Sums of squares for the gap of a 5-state chain with a matrix-product ground state

On an infinite chain with the states |0⟩, |1⟩, |2⟩, |3⟩, |4⟩, Ω has amplitudes ⋯A(s₁)A(s₂)⋯, where
A(0) = [[0,1,0], [0,0,−1], [1,0,0]]
A(1) = [[0,0,1], [−2,0,0], [0,−1,0]]
A(2) = [[0,1,0], [0,0,1], [1,0,0]]
A(3) = [[2,0,0], [0,1,0], [0,0,1]]
A(4) = [[0,0,1], [−2,0,0], [0,1,0]]
In H = Σhᵢ, each h projects 2 adjacent sites on the kernel of their density matrix in Ω. Bound the bulk gap Δ.

All bounds are rounded outwards (lower ones down, upper ones up). The percentage width comes from the printed bounds.

The entries of A(s₁)A(s₂) give the 2-site states that occur in Ω:
(1,1): −2|01⟩ − 2|04⟩ + |10⟩ + |12⟩ − 2|21⟩ − 2|24⟩ + 4|33⟩ + |40⟩ + |42⟩
(1,2): |03⟩ − |11⟩ + |14⟩ + |23⟩ + 2|30⟩ + 2|32⟩ − |41⟩ + |44⟩
(1,3): −|00⟩ + |02⟩ + |13⟩ − |20⟩ + |22⟩ + 2|31⟩ + 2|34⟩ + |43⟩
(2,1): −|00⟩ − |02⟩ − 4|13⟩ + |20⟩ + |22⟩ − 2|31⟩ − 2|34⟩ − 4|43⟩
(2,2): |01⟩ − |04⟩ − 2|10⟩ − 2|12⟩ − |21⟩ + |24⟩ + |33⟩ − 2|40⟩ − 2|42⟩
(2,3): −|03⟩ − 2|11⟩ − 2|14⟩ + |23⟩ − |30⟩ + |32⟩ − 2|41⟩ − 2|44⟩
(3,1): 2|03⟩ + 2|11⟩ + 2|14⟩ + 2|23⟩ + |30⟩ + |32⟩ − 2|41⟩ − 2|44⟩
(3,2): |00⟩ + |02⟩ − |13⟩ + |20⟩ + |22⟩ − |31⟩ + |34⟩ + |43⟩
(3,3): |01⟩ + |04⟩ + |10⟩ − |12⟩ + |21⟩ + |24⟩ + |33⟩ − |40⟩ + |42⟩
They span 9 of 25 dimensions. Products of length 2 span all 3×3 matrices and 3 sites have exactly 9 zero-energy states. So on any longer stretch those differ only by their end indices, and Ω is the infinite chain's only one. The range of h, split into the parts P that it does not mix, is the orthogonal complement, spanned by these orthogonal vectors (squared norms in brackets):
P₁: φ₁ = |00⟩ − |02⟩ − |20⟩ + |22⟩ (4); φ₂ = |13⟩ − |31⟩ + |34⟩ − |43⟩ (4); φ₃ = |00⟩ + |02⟩ + |13⟩ + |20⟩ + |22⟩ + |31⟩ − |34⟩ − |43⟩ (8); φ₄ = 2|02⟩ − 2|20⟩ − |31⟩ − |34⟩ (10); φ₅ = 3|00⟩ + |02⟩ − 2|13⟩ − |20⟩ − 3|22⟩ + 2|31⟩ + 2|34⟩ − 2|43⟩ (36)
P₂: φ₆ = |01⟩ − |24⟩ (2); φ₇ = |04⟩ − |21⟩ (2); φ₈ = |10⟩ − |42⟩ (2); φ₉ = |12⟩ − |40⟩ (2); φ₁₀ = 2|01⟩ − 3|04⟩ + 2|10⟩ − 3|21⟩ + 2|24⟩ − 2|33⟩ + 2|42⟩ (38); φ₁₁ = 53|01⟩ + 6|04⟩ − 23|10⟩ + 57|12⟩ + 6|21⟩ + 53|24⟩ + 42|33⟩ + 57|40⟩ − 23|42⟩ (15010)
P₃: φ₁₂ = |03⟩ − |14⟩ + |23⟩ + |41⟩ (4); φ₁₃ = |03⟩ − |23⟩ − |30⟩ + |32⟩ (4); φ₁₄ = |11⟩ − |14⟩ − |41⟩ + |44⟩ (4); φ₁₅ = 2|03⟩ − |11⟩ − |14⟩ − 2|23⟩ + 2|30⟩ − 2|32⟩ − |41⟩ − |44⟩ (20); φ₁₆ = 5|03⟩ − 6|11⟩ + 5|14⟩ + 5|23⟩ − 8|30⟩ − 8|32⟩ − 5|41⟩ + 6|44⟩ (300)

The transfer map E(X) = ΣA(s)XA(s)ᵀ is [[4,2,2], [8,1,2], [2,2,1]] on X₁₁,X₂₂,X₃₃, [[2,−4], [2,2]] on X₁₂,X₃₁ (likewise transposed) and 1 on X₂₃ (likewise transposed). From (x + 1)²(x − 1)²(x − 8)(x² − 4x + 12)² = 0 its top eigenvalue is λ = 8, with left eigenvector L = diag(5, 2, 2) and right R = diag(3, 4, 2). The next in modulus is 3.46e^(±0.30πi), so the correlation length is 1.19.

Upper bound. Superpose, with phases zˣ = e^(ikx), the states in which site x has B in place of A, where B(0) = 0, B(1) = 3e₂₂ + 2e₃₃, B(2) = 0, B(3) = −2e₁₂ + 3e₃₁, B(4) = 3e₂₂ + 2e₃₃ in matrix units eᵢⱼ. A term of H feels only the copies with B under it, and each φ with N ≠ 0 contributes:
φ | N = ⟨φ|BA + zAB⟩ | tr(N†LNR)/‖φ‖²
φ₄ | −8e₁₁ − 6ze₂₂ + (−6−4z)e₃₃ | 728/5 + (96/5) cos k
φ₅ | (16−12z)e₁₁ + (−12−4z)e₂₂ + (4+8z)e₃₃ | 1900/9 − (1184/9) cos k
φ₆ | −4ze₂₃ | 32
φ₇ | −4ze₂₃ | 32
φ₈ | −6e₂₃ | 72
φ₉ | 6e₂₃ | 72
φ₁₀ | (4+2z)e₁₂ + (−4−6z)e₃₁ | 356/19 + 16 cos k
φ₁₁ | (−84+186z)e₁₂ + (388+126z)e₃₁ | 122.0 − (1008/395) cos k
φ₁₂ | (−4+2z)e₃₂ | 40 − 32 cos k
φ₁₃ | −4e₁₃ − 6ze₂₁ | 94
φ₁₅ | (8−8z)e₁₃ + (24−12z)e₂₁ | 280 − (1184/5) cos k
φ₁₆ | (−4−14z)e₃₂ | 424/75 + (224/75) cos k
The sum 1125 − 364.7 cos k, over λ²tr(LR) = 1728, is the energy per site: 0.4400 at k = 0. Copies 0,1,2,3 sites apart overlap by 155/108, 127/432, 229/576, 331/2304, and the Fourier sum of all overlaps is the squared norm per site, 3587/1188. So Δ ≤ 0.146. The single mode Σₓe^(ikx)(Oₓ − ⟨O⟩)Ω with O = |3⟩⟨0| and k = π/3 gives 0.593. Optimizing B on 1, 2, 3 sites (36, 180, 900 parameters, 9.7 s) gives Δ ≤ 0.117, 0.106, 0.104 at k = π/4.

Lower bounds. Let εₘ be the least nonzero level of m consecutive terms with open ends. Terms more than 1 apart commute, so their products are ≥ 0, and ‖h‖ ≤ 1. Squaring the block and adding its translates, as Knabe did, then gives Δ ≥ (mεₘ − 1)/(m − 1), which no length below makes positive. More flexibly, a semidefinite program makes Σᵢⱼhᵢhⱼ/(m − |i − j|) − γΣhᵢ/m + Y⊗1 − 1⊗Y ≥ 0 on the block, where Y acts on the excited states of m − 1 terms, within each class of strings that they connect. Over all translates Y cancels and only distant products are missing, so H² ≥ γH and Δ ≥ γ.
m | largest matrix | εₘ ≥ | unknowns in Y | γ | seconds
2 | 42 | 0.0781 | 51 | fails (≈ −0.56) | 0.07
3 | 209 | 0.0903 | 2301 | 0.0418 | 7

What mattered at m = 3. Each version of that inequality is limited by a worst block state (uncertified), whose products at distance 0, 1, … add up to about the best γ, in units of its energy. With Y = 0 it has 35, 52, 13% of its energy on successive terms, whereas Y forces equal shares.
version | % of its energy in the leading parts of h | products by distance | γ
Y = 0 | P₂: 49, P₃: 26, P₁: 25 | 1.000, −1.350, 0.036 | none
no products beyond distance 1 | P₂: 43, P₁: 29, P₃: 28 | 1.000, −1.311 | none
full | P₂: 41, P₁: 31, P₃: 28 | 1.0000, −1.0527, 0.0945 | 0.0418
The best trial state puts 38, 36, 26% of its energy in P₁, P₂, P₃.

So 0.0418 ≤ Δ ≤ 0.104, a width of 60% of the upper bound. A ring of 6 sites has gap 0.109 (uncertified), but these bounds are for the infinite chain.